A particle in a convex hexagon

The vertices are A(2, 0), B(5, 1), C(6, 2), D(5, 5), E(1, 5) and F(0, 1). Bound the lowest eigenvalue λ of the continuum −∇² with hard walls.

Bounds are rounded outwards (lower ones down, upper ones up), and mean energies are rounded up. Gaps and errors come from the printed bounds.

Each side has a linear function d that vanishes on it, and a point's distance from it is d/|∇d|.

side | function | length | value at (3, 3) | length/distance
AB | d₁ = 3y + 2 − x | √10 | 8 | 5/4
BC | d₂ = y + 4 − x | √2 | 4 | 1/2
CD | d₃ = 20 − 3x − y | √10 | 8 | 5/4
DE | d₄ = 5 − y | 4 | 2 | 2
EF | d₅ = 4x + 1 − y | √17 | 10 | 17/10
FA | d₆ = x + 2y − 2 | √5 | 7 | 5/7

The area is S = 22.5, the perimeter P = 18.098, and the last column adds up to Q = 7.4143. As 4d₁ + 11d₄ + d₅ = 64, the inradius is R ≤ 64/(4√10 + 11 + √17) ≤ 2.305. With j = 2.4048255… the first zero of J₀, the classical inequalities for convex regions give:

name | inequality | bound
Hersch | λ ≥ (π/2R)² | 0.4644
Makai | λ ≥ (πP/4S)² | 0.3990
Faber–Krahn | λ ≥ πj²/S | 0.8074
Pólya–Szegő | λ ≤ j²Q/2S | 0.9529
Pólya | λ ≤ (πP/2S)² | 1.597

Next, |∇ψ|² = (∂yψ)² + (∂xψ)². The longest chords in these directions are 5×(0, 1) (between A and (2, 5)) and (23/4)×(1, 0) (between C and (1/4, 2)). On a chord t×v, the squared derivative along v costs at least π²/t², so λ ≥ π²(1/25 + 16/529) ≥ 0.6932.

Barta's bound is the infimum of −∇²φ/φ for a positive φ. With φ = d₁^0.6 d₂^0.4 d₃^0.7 d₄^0.8 d₅^0.8 d₆^0.5 that ratio is

2.4/d₁² + 0.48/d₂² + 2.1/d₃² + 0.16/d₄² + 2.72/d₅² + 1.25/d₆² − 1.92/(d₁d₂) + 2.88/(d₁d₄) + 6.72/(d₁d₅) − 3/(d₁d₆) − 1.12/(d₂d₃) + 0.64/(d₂d₄) + 3.2/(d₂d₅) − 0.4/(d₂d₆) − 1.12/(d₃d₄) + 12.32/(d₃d₅) + 3.5/(d₃d₆) − 1.28/(d₄d₅) + 1.6/(d₄d₆) − 1.6/(d₅d₆).

Exact Bernstein coefficients on 13 triangles show it to be at least 0.612. At (3.1, 2.5), where d = (6.4, 3.4, 8.2, 2.5, 10.9, 6.1), it is 0.6139. This bound is below Faber–Krahn's.

Crouzeix–Raviart elements prove λ₂ ≥ 1.94, so Temple's bound is mean − variance/(1.94 − mean). The trial states are d₁d₂d₃d₄d₅d₆ times a polynomial. The mean energy and variance below belong to the polynomial that is best for Temple, and Rayleigh's upper bound has its own.

degree | terms | mean | variance | Temple | Rayleigh | gap/Rayleigh | time
0 | 1 | 1.02446 | 0.3401 | 0.652 | 1.02446 | 36% | 10 ms
1 | 3 | 0.9394 | 0.2061 | 0.7334 | 0.9079 | 19% | 10 ms
2 | 6 | 0.9597 | 0.2162 | 0.7391 | 0.8788 | 16% | 10 ms
4 | 15 | 0.9554 | 0.17978 | 0.7728 | 0.8630 | 10% | 20 ms
6 | 28 | 0.93494 | 0.1412 | 0.7944 | 0.8595 | 7.6% | 40 ms
8 | 45 | 0.92911 | 0.1241 | 0.8063 | 0.85838 | 6.1% | 60 ms

Lehmann–Goerisch with 666 quintic finite-element functions gives 0.8575992 ≤ λ ≤ 0.8576001. Measured from the latter, Temple's error at degree 8 is about 66 times Rayleigh's. At B, with 153.4°, ψ grows as r^1.17, but these polynomials as r².